Building a superpotential for an ion with a frozen exponential core, one function at a time

In the continuum in three dimensions, H = −½∇² + V(r) in atomic units, with V(r) = −6/r − 2(1/r + 3)e^(−6r). Bound the lowest level E with ℓ = 0 and with ℓ = 1 by factorizing H. Errors are relative to the binding energy.

Bounds are rounded outwards (lower ones down, upper ones up). Errors come from the printed numbers, unless stated otherwise; those marked "under" are worst cases, rounded up.

For ℓ = 0 and any φ(r), let A = d/dr − 1/r + φ. On reduced radial functions H = ½A†A + L, where L = V + ½(φ′ + 2φ/r − φ²), so E ≥ inf L (Barta), as A†A ≥ 0. If the solution of Au = 0 has a finite norm and energy, it gives the upper bound ⟨L⟩. Maximizing inf L is a convex problem. Of 27 candidate terms, each step adds the one that does best and can be rounded and proved in interval arithmetic, with near ties going to the shorter formula. A few of the others, picked by rank, are compared with it, using unrounded and uncertified optima. The tables give each step's bounds, L at a few radii, and the time to round and prove the lower bound. Errors are measured from the middle of the node count's interval.

1. Alone, a constant leaves an error of 19%. Using 1/(0.5 + r) instead would make it 1.2 times as large, and using e^(−2r) instead would make it 1.4 times as large. With φ = 8, L = 2/r − 32 − 2e^(−6r)/r − 6e^(−6r) ≥ −32, tightest at r = ∞. Here u = r exp(−8r).
2. Adding 1/(0.5 + r) removes 97% of the error. That gain would be 99% as large with e^(−2r), 57% with 1/r and under 1% with r e^(−4r²). With φ = 7.25 + 0.42/(0.5 + r), L = 1.25/r − 26.28125 + 0.42/(r(0.5 + r)) − 3.045/(0.5 + r) − 0.2982/(0.5 + r)² − 2e^(−6r)/r − 6e^(−6r) ≥ −26.96, tightest at r ≈ 0.10 and 1.1. Here u = r (0.5 + r)^(−0.42) exp(−7.25r).
3. Adding r e^(−5r) removes 99% of the error. That gain would be 91% as large with r/√(0.04 + r²), 87% with 1/(0.2 + r) and under 1% with 1/r. With φ = 7.245 + 0.378/(0.5 + r) + 0.965r e^(−5r), L = 1.245/r − 26.2450125 + 0.378/(r(0.5 + r)) − 2.73861/(0.5 + r) − 0.260442/(0.5 + r)² + 1.4475e^(−5r) − 9.403925r e^(−5r) − 0.36477r e^(−5r)/(0.5 + r) − 2e^(−6r)/r − 6e^(−6r) − 0.4656125r²e^(−10r) ≥ −26.78341, tightest at r ≈ 0.066 and 0.25.
4. Adding e^(−10r) removes 91% of the error. That gain would be 96% as large with r/√(0.01 + r²). With φ = 7.24 + 0.38808/(0.5 + r) + 0.8665r e^(−5r) − 0.016055e^(−10r), φ′ = −1.55232/(1 + 2r)² + 0.8665(1 − 5r)e^(−5r) + 0.16055e^(−10r) and L ≥ −26.782562, tightest at r ≈ 0.053 and 0.18.

A validated node count gives −26.7824819 < E < −26.7824818.
step | lower | error | upper | error | L(0.02) | L(0.084) | L(0.17) | L(0.3) | L(0.6) | time
1 | −32 | 19% | −26.770 | 0.047% | −26.0 | −26.2 | −26.6 | −27.4 | −28.9 | 10 ms
2 | −26.96 | 0.66% | −26.78232 | 0.00060% | −24.37 | −26.94 | −26.86 | −26.73 | −26.83 | 70 ms
3 | −26.78341 | 0.0035% | −26.78248180 | under 4×10⁻⁷% | −26.7654 | −26.78319 | −26.78293 | −26.78312 | −26.77636 | 0.1 s
4 | −26.782562 | 0.00030% | −26.78248183 | under 3×10⁻⁷% | −26.78125 | −26.782505 | −26.782559 | −26.782424 | −26.782458 | 0.2 s

Refitting without one term multiplies the final unrounded error by 24000 (a constant), 680 (1/(0.5 + r)), 220 (r e^(−5r)) and 12 (e^(−10r)). At step 3 the dual optimum (uncertified), the lowest-energy distribution that these terms can't rule out, puts probabilities 0.353 and 0.647 at r ≈ 0.0662 and 0.256. Its ⟨r⟩ ≈ 0.189 and ⟨V⟩ ≈ −57.7 compare with the true 0.192 and −57.7.

For ℓ = 1, L = V + ½(φ′ + 4φ/r − φ²).

1. Alone, 1/(2 + r) leaves an error of 8.0%. Using e^(−0.5r) instead would make it 1.5 times as large, and using 1/√r instead would make it 3.9 times as large. With φ = 8.7/(2 + r), L = −6/r + 17.4/(r(2 + r)) − 42.195/(2 + r)² − 2e^(−6r)/r − 6e^(−6r) ≥ −5.35, tightest at r ≈ 0.56. Here u = r² (2 + r)^(−8.7).
2. Adding e^(−0.5r) removes 90% of the error. That gain would be 84% as large with r/√(4 + r²). With φ = 25.6/(2 + r) − 8.68e^(−0.5r), L = −6/r + 51.2/(r(2 + r)) − 17.36e^(−0.5r)/r + 2.17e^(−0.5r) − 340.48/(2 + r)² + 222.208e^(−0.5r)/(2 + r) − 37.6712e^(−r) − 2e^(−6r)/r − 6e^(−6r) ≥ −4.992, tightest at r ≈ 0.53. Here u = r² (2 + r)^(−25.6) exp(−17.36e^(−0.5r)).
3. Adding r e^(−0.25r²) removes 87% of the error. That gain would be 93% as large with r/(4 + r²). With φ = 24.5/(2 + r) − 8.186e^(−0.5r) + 0.117r e^(−0.25r²), φ′ = −24.5/(2 + r)² + 4.093e^(−0.5r) + 0.0585(2 − r²)e^(−0.25r²) and L ≥ −4.9575, tightest at r ≈ 0.21, 0.71 and 1.8.

A validated node count gives −4.95256522 < E < −4.95256521.
step | lower | error | upper | error | L(0.2) | L(0.4) | L(0.69) | L(1.1) | L(2) | time
1 | −5.35 | 8.0% | −4.856 | 1.9% | −3.99 | −5.20 | −5.29 | −4.75 | −3.46 | 20 ms
2 | −4.992 | 0.80% | −4.95240 | 0.0033% | −4.830 | −4.980 | −4.979 | −4.918 | −4.937 | 70 ms
3 | −4.9575 | 0.10% | −4.9525625 | 0.000055% | −4.9570 | −4.9469 | −4.9574 | −4.9510 | −4.9535 | 0.2 s

At step 2 the dual optimum (uncertified), the lowest-energy distribution that these terms can't rule out, puts probabilities 0.901 and 0.099 at r ≈ 0.525 and 2.75. Its ⟨r⟩ ≈ 0.745 and ⟨V⟩ ≈ −10.9 compare with the true 0.746 and −10.8.

These factorizations alone put the excitation energy between 21.8249 and 21.8300.